26 electrons with spin and two valleys in a two-dimensional parabolic dot

N = 26 electrons with spin and two valleys have H = Σ½(pᵢ² + rᵢ²) + ΣV(rᵢⱼ) on ℝ², in oscillator units, with V = 0.25/r for each of 325 pair distances r. E is the ground-state energy.

Bounds are rounded outwards (lower ones down, upper ones up), and the constants in the Onsager bound in the safe direction. Gaps come from the printed numbers.

Filling shells gives 4 × 1 + 8 × 2 + 12 × 3 + 2 × 4 = 64 for V = 0, of which 63 is internal. Keeping fractions x of the internal kinetic energy and y of the trap leaves 63√(xy).

Tangent: convexity in r² gives 1/r ≥ 3/(2 × 2.55) − r²/(2 × 2.55³). Over 325 pairs that uses 26 × 0.25/2.55³ = 0.39201 of the trap, so E ≥ 1 + 63√0.60799 + 121.875/2.55, at least 97.91.

Pairs: give them 0.1 of the kinetic energy and 0.46 of the trap, as 0.2p²/26 + 0.46r²/52 + 0.25/r each. Its levels are certified to be at least 0.1693 if even and 0.1706 if odd, and the Young diagram [4⁶,2] allows the most even pairs, (325 − 35)/2 = 145. So E ≥ 1 + 63√(0.9 × 0.54) + 145 × 0.1693 + 180 × 0.1706 ≥ 100.17. Giving them everything, as Hall and Post do, yields 91.70.

Onsager: centre a countercharge 26 on the centre of mass, ρ = 0, with surface density ∝ √(3.25² − ρ²). In the plane its potential is at least 19.5π(1 − ρ²/21.125)/3.25, and its self-energy is 202.8π/3.25. Spreading each electron on a sphere of radius 3.25/√78 costs at most √78/3.25. As field energy is positive, ΣV + 0.44615 × ½Σρᵢ² ≥ 0.25 × (294.053 − 70.655) up to rounding, so E ≥ 1 + 63√0.55385 + 55.849, at least 103.73.

From above, average the C(16, 2) determinants of least quanta at internal frequency Ω. By relative quanta q, with 1/r in units of √(πΩ/2):
q | pairs | ⟨1/r⟩ | product
0 | 4531/64 | 1 | 70.797
1 | 3795/32 | 1/2 | 59.297
2 | 3681/64 | 1/2 | 28.758
3 | 913/16 | 3/8 | 21.398
4 | 1029/64 | 3/8 | 6.029
5 | 155/32 | 5/16 | 1.514
6 | 7/64 | 5/16 | 0.034
The sum is 187.827, so the energy is 1 + 31.5(Ω + 1/Ω) + 58.852√Ω, and Ω = 0.69 gives E ≤ 117.28.

Relative to the shift 117.28 − 64, the gaps are 36% for the tangent, 32% for pairs and 25% for Onsager, so 103.73 ≤ E ≤ 117.28.

For other N:
N | free | tangent point | tangent bound | radius | Onsager | Ω | upper
13 | 23 | 2.1 | 32.65 | 2.8 | 32.83 | 0.73 | 38.38
25 | 60 | 2.5 | 91.70 | 3.25 | 96.89 | 0.69 | 109.79
27 | 68 | 2.6 | 104.20 | 3.3 | 110.69 | 0.68 | 124.89
52 | 180 | 3.05 | 295.79 | 3.9 | 328.89 | 0.64 | 361.18